Temple's inequality for a quartic single well

(a) A particle on the line has H = −d²/dx² + V with V = x⁴/2 + x (ħ²/2m = 1). E₀ is its lowest energy. Enclose E₀ from the mean and variance of H in simple states, with a proved bound on the next level.
(b) As in (a), with V = x⁴/2 + 2x.
(c) As in (a), with V = x⁴/2 + 4x.

Bounds are rounded outwards (lower ones down, upper ones up), ρ is rounded down, and energy variances are rounded up. Gaps and percentages come from the rounded numbers as printed.

(a) Let E₁ be the next level. The harmonic potential V₀ = 49x²/36 + 49x/54 has levels eₙ = (7/6)(2n + 1) − 49/324. Since
  V − V₀ + 17/16 = x⁴/2 − 49x²/36 + 5x/54 + 17/16 = (1/2)(x² − 17/12)² + (1/18)(x + 5/6)² + 53/2592 ≥ 0
min–max gives E₁ ≥ 1085/324 − 17/16 = 2963/1296.

If E₁ ≥ ρ, then (H − E₀)(H − ρ) ≥ 0, so a state of mean energy η < ρ and variance σ² gives Temple's bounds η − σ²/(ρ − η) ≤ E₀ ≤ η. Take ρ = 9/4.

For ψ = φ = e^(−3(x + 1/2)²/4), (H − 1)ψ = (x⁴/2 − 9x²/4 − 5x/4 − 1/16)φ. Averaging over the normalized φ², x is Gaussian with mean −1/2 and variance 1/3, so ⟨x⟩ = −1/2, ⟨x²⟩ = 7/12, ⟨x³⟩ = −5/8, ⟨x⁴⟩ = 43/48, ⟨x⁵⟩ = −41/32, ⟨x⁶⟩ = 1229/576 and ⟨x⁸⟩ = 46955/6912. Then
  (ψ, (H − 1)ψ) = ⟨x⁴/2 − 9x²/4 − 5x/4 − 1/16⟩ = 43/96 − 21/16 + 5/8 − 1/16 = −29/96
  ‖(H − 1)ψ‖² = ⟨x⁸/4 − 9x⁶/4 − 5x⁵/4 + 5x⁴ + 45x³/8 + 59x²/32 + 5x/32 + 1/256⟩ = 46955/27648 − 1229/256 + 205/128 + 215/48 − 225/64 + 413/384 − 5/64 + 1/256 = 12827/27648
so η = 1 − 29/96 = 67/96 and σ² = 12827/27648 − (29/96)² = 161/432. Thus E₀ ≥ 67/96 − (161/432)/(9/4 − 67/96) = 19645/42912 > 0.457.

So 0.457 ≤ E₀ ≤ 0.698, a gap of 20% of the zero-point energy (1.23). Numerically (uncertified) E₀ ≈ 0.6385. On the same scale the lower bound misses it by 15%, and the upper by 4.8%. Weinstein's η − σ, which is first order in σ, gives only E₀ ≥ 0.087 for this state.

(b) The harmonic potential V₀ = 49x²/36 + 49x/27 has levels eₙ = (7/6)(2n + 1) − 49/81. Since
  V − V₀ + 7/6 = x⁴/2 − 49x²/36 + 5x/27 + 7/6 = (1/2)(x² − 17/12)² + (1/18)(x + 5/3)² + 23/2592 ≥ 0
min–max gives E₁ ≥ 469/162 − 7/6 = 140/81.

Take ρ = 17/10.

For ψ = φ = e^(−3(x + 2/3)²/4), Hψ = (x⁴/2 − 9x²/4 − x + 1/2)φ. Averaging over the normalized φ², x is Gaussian with mean −2/3 and variance 1/3, so ⟨x⟩ = −2/3, ⟨x²⟩ = 7/9, ⟨x³⟩ = −26/27, ⟨x⁴⟩ = 115/81, ⟨x⁵⟩ = −542/243, ⟨x⁶⟩ = 2809/729 and ⟨x⁸⟩ = 89737/6561. Then
  (ψ, Hψ) = ⟨x⁴/2 − 9x²/4 − x + 1/2⟩ = 115/162 − 7/4 + 2/3 + 1/2 = 41/324
  ‖Hψ‖² = ⟨x⁸/4 − 9x⁶/4 − x⁵ + 89x⁴/16 + 9x³/2 − 5x²/4 − x + 1/4⟩ = 89737/26244 − 2809/324 + 542/243 + 10235/1296 − 13/3 − 35/36 + 2/3 + 1/4 = 51283/104976
so η = 41/324 and σ² = 51283/104976 − (41/324)² < 0.473. Thus E₀ ≥ 41/324 − 0.473/(17/10 − 41/324) > −0.175.

For ψ = (1 + x/3)φ with φ = e^(−3(x + 1)²/4), Hψ = (x⁵/6 + x⁴/2 − 3x³/4 − 37x²/12 − 7x/4 + 1/4)φ. Averaging over the normalized φ², x is Gaussian with mean −1 and variance 1/3, so ⟨x⟩ = −1, ⟨x²⟩ = 4/3, ⟨x³⟩ = −2, ⟨x⁴⟩ = 10/3, ⟨x⁵⟩ = −6, ⟨x⁶⟩ = 104/9, ⟨x⁷⟩ = −212/9, ⟨x⁹⟩ = −340/3 and ⟨x¹⁰⟩ = 2384/9. Then
  ‖ψ‖² = ⟨x²/9 + 2x/3 + 1⟩ = 4/27 − 2/3 + 1 = 13/27
  (ψ, Hψ) = ⟨x⁶/18 + x⁵/3 + x⁴/4 − 16x³/9 − 11x²/3 − 5x/3 + 1/4⟩ = 52/81 − 2 + 5/6 + 32/9 − 44/9 + 5/3 + 1/4 = 19/324
  ‖Hψ‖² = ⟨x¹⁰/36 + x⁹/6 − 16x⁷/9 − 149x⁶/48 + 71x⁵/24 + 1783x⁴/144 + 125x³/12 + 73x²/48 − 7x/8 + 1/16⟩ = 596/81 − 170/9 + 3392/81 − 1937/54 − 71/4 + 8915/216 − 125/6 + 73/36 + 7/8 + 1/16 = 169/1296
so η = (19/324)/(13/27) = 19/156 and σ² = (169/1296)/(13/27) − (19/156)² < 0.256. Thus E₀ ≥ 19/156 − 0.256/(17/10 − 19/156) > −0.041.

So −0.041 ≤ E₀ ≤ 0.122, a gap of 10% of the zero-point energy (1.59). Numerically (uncertified) E₀ ≈ 0.0859. On the same scale the lower bounds −0.175 and −0.041 miss it by 16% and 8.0%, and the upper bounds 0.127 and 0.122 by 2.6% and 2.3%. Weinstein's η − σ, which is first order in σ, gives only E₀ ≥ −0.385 for the last state.

(c) The harmonic potential V₀ = 16x²/9 + 32x/9 has levels eₙ = (4/3)(2n + 1) − 16/9. Since
  V − V₀ + 9/4 = x⁴/2 − 16x²/9 + 4x/9 + 9/4 = (1/2)(x² − 2)² + (2/9)(x + 1)² + 1/36 ≥ 0
min–max gives E₁ ≥ 20/9 − 9/4 = −1/36.

Take ρ = −1/12.

For ψ = φ = e^(−(x + 1)²), (H + 2)ψ = (x⁴/2 − 4x² − 4x)φ. Averaging over the normalized φ², x is Gaussian with mean −1 and variance 1/4, so ⟨x⟩ = −1, ⟨x²⟩ = 5/4, ⟨x³⟩ = −7/4, ⟨x⁴⟩ = 43/16, ⟨x⁵⟩ = −71/16, ⟨x⁶⟩ = 499/64 and ⟨x⁸⟩ = 7193/256. Then
  (ψ, (H + 2)ψ) = ⟨x⁴/2 − 4x² − 4x⟩ = 43/32 − 5 + 4 = 11/32
  ‖(H + 2)ψ‖² = ⟨x⁸/4 − 4x⁶ − 4x⁵ + 16x⁴ + 32x³ + 16x²⟩ = 7193/1024 − 499/16 + 71/4 + 43 − 56 + 20 = 601/1024
so η = −2 + 11/32 = −53/32 and σ² = 601/1024 − (11/32)² = 15/32. Thus E₀ ≥ −53/32 − (15/32)/(−1/12 + 53/32) = −9443/4832 > −1.955.

So −1.955 ≤ E₀ ≤ −1.656, a gap of 14% of the zero-point energy (2.07). Numerically (uncertified) E₀ ≈ −1.7060. On the same scale the lower bound misses it by 12%, and the upper by 2.4%. Weinstein's η − σ, which is first order in σ, gives only E₀ ≥ −2.341 for this state.